Umbrella motion of silanethione

Let x measure the pyramidal distortion at Si in silanethione (SMILES [SiH2]=S), as mass-weighted distance from planarity along a relaxed path, in units of 0.73 √u Å. In cm⁻¹, on the whole line,

H = −31.6 d²/dx² + V, V = 3227x² − 146x⁴ + 6x⁶.

V was fitted to CCSD(T)/def2-TZVPP energies for |x| ≤ 1.3 (rms error under 0.5 cm⁻¹); the rounded numbers define H. Bound the lowest even and odd levels, E₀ and E₁, and their difference δ. All claims are about this model, not about experiment.

Bounds, including derived ones and any figure marked "at most", are rounded outwards (lower ones down, upper ones up). Widths, ratios and the percentage come from the printed numbers.

V has a single minimum, at x = 0, with harmonic quantum 638.7. A tangent to V as a function of x² is an oscillator that lies under it:

V ≈ −0.06 + 2338.84x² + (0.0004 + 6x²)(x² − 12.1667)².

Dropping the last term gives E₀ ≥ 271.7, from −0.06 + √(31.6·2338.84). That falls short of the best upper bound below by 15% of the zero-point energy, 318.3. The tangent at x² = 12.167 gives E₁ ≥ 814.9, from −0.59 + 3√(31.6·2338.88).

Bazley and Fox keep part of what was dropped: R² ≥ RPR for any projector P. For that take

V = −1690 + 2473x² + (10 + 6x²)(x² − 13)².

Its oscillator has states |n⟩ at −1690 + 279.547(2n + 1), and R = x² − 13 has ⟨n|R|n⟩ = 0.05652(2n + 1) − 13 and ⟨n + 2|R|n⟩ = 0.05652√((n + 1)(n + 2)). The rest of V is 10R² + 6(xR)². With P on the first N states of a given parity (in the last square, on x times those), only finitely many levels move. For N = 1, R|0⟩ = −12.94|0⟩ + 0.07993|2⟩ and xR|1⟩ = −3.05|0⟩ − 4.257|2⟩ + 0.06583|4⟩, so the even block is

[320.71, 67.56, −1.20; 67.56, −183.48, −1.68; −1.20, −1.68, 825.95],

with lowest eigenvalue at least −192.4; the first unmoved even level is 1944. The smaller of the two bounds E₀, and is still below the tangent bound. Upper ends in the table are Ritz values in the same N + 2 states.

N | E₀ | E₁ | δ | width/final δ | time
1 | [−193, 319] | [350, 953] | [31, 1146] | 1.8 | 7 ms
2 | [318.169, 318.263] | [952.15, 952.65] | [633.88, 634.49] | 0.00096 | 8 ms
3 | [318.26241, 318.26282] | [952.6450, 952.6477] | [634.3821, 634.3853] | 5.0×10⁻⁶ | 9 ms
4 | [318.2628078, 318.2628110] | [952.647608, 952.647634] | [634.38479, 634.38483] | 6.3×10⁻⁸ | 8 ms
5 | [318.262810927, 318.262810960] | [952.64763351, 952.64763382] | [634.38482, 634.38483] | 1.6×10⁻⁸ | 9 ms

The two brackets separate at N = 1. At N = 2 the lower bound on E₀ is off by at most 0.094 and the upper one by at most 0.00019. The last row also gives E₂ in [1582.7555, 1582.7557] and E₃ in [2208.5973, 2208.5978]. So the fundamental of silanethione is 0.9932 times the harmonic one, and the next spacing, in [630.10786, 630.10807], is provably smaller than δ.

With the same V and other masses, and R chosen afresh for each:

change | kinetic coefficient | N | E₀ | δ | lower end/634.38482
D for H throughout | 18 | 5 | [240.400, 240.401] | [479.58, 479.59] | 0.756
T for H throughout | 13.4 | 5 | [207.492, 207.493] | [414.07, 414.08] | 0.653

Gaps and ratios use the printed bounds unless stated. Intermediate decimals and uncertified values are each rounded from full precision. The final bounds are the row N = 5, and the worked block is the row N = 1.